A wire with eight sharp bends

A hard-walled strip of width 1 has mitred corners. Its centre line comes from infinity, turns 75° left at A, runs 1, turns 45° right at B, runs 1, turns 60° left at C, runs 1.5, turns 105° right at D, runs 2, turns 60° left at E, runs 1, turns 45° right at F, runs 3, turns 90° left at G, runs 2, turns 60° left at H, and goes on for ever. Bound the eigenvalues λₙ of −∇² below the continuum's edge π².

Bounds are rounded outwards (lower ones down, upper ones up). Gaps and binding energies come from the printed numbers.

Let the two leads start 1/4 beyond the first and last inner corners. Cut each lead off. A hard wall at the cut raises the levels. A Robin wall with the coefficient κ = √(t − ε), where t is that lead's threshold, can only lower any level that lies below the energy ε. With ε at the edge, finite elements (Lehmann–Goerisch from below, Ritz from above) bracket the count:

lead kept, in widths | Robin levels ≥ | hard levels ≤ | count | time
0 | 8.515, 9.028, 9.106, 9.811, 10.09 | 8.536, 9.184, 9.832, 10.22 | 3 to 4 | 0.4 s
1/2 | 8.525, 9.082, 9.274, 9.820, 10.05 | 8.532, 9.147, 9.685, 9.978 | 3 to 4 | 0.5 s
3/2 | 8.527, 9.109, 9.387, 9.829, 10.00 | 8.530, 9.122, 9.491, 9.902 | 3 to 4 | 0.7 s

Putting ε at each level gives the lower bounds below, and trial tails that decay at the rate κ give the upper ones. Binding is the edge minus the upper bound.

n | κ | lower | upper | binding/edge | gap/binding
1 | 1.157 | 8.5278 | 8.5291 | 13.6% | 0.097%
2 | 0.8681 | 9.11537 | 9.11561 | 7.64% | 0.032%
3 | 0.6607 | 9.43262 | 9.43278 | 4.43% | 0.037%
4 | 0.1473 | 9.847766 | 9.847838 | 0.22% | 0.33%

So exactly four levels lie below the edge, and the hard walls miss one. By the same method, a lone bend has its lowest level in [9.8208, 9.8210] at 45°, [9.7195, 9.7199] at 60°, [9.5159, 9.5166] at 75°, [9.1690, 9.1702] at 90° and [8.6429, 8.6454] at 105°. So by the upper bounds λ₁ binds 1.10 times as strongly as the sharpest bend alone. The table gives the trial probabilities (uncertified).

n | AB | BC | CD | DE | EF | FG | GH | both ends
1 | 1.6% | 6.1% | 45.6% | 44.1% | 1.8% | 0.3% | <0.1% | 0.5%
2 | 0.1% | 0.1% | 0.1% | 0.1% | 0.6% | 44.4% | 48.8% | 5.8%
3 | 33.6% | 13.0% | 2.3% | 5.9% | 1.9% | 0.8% | 0.3% | 42.2%
4 | 0.5% | 0.4% | 2.9% | 7.9% | 18.1% | 20.8% | 6.0% | 43.4%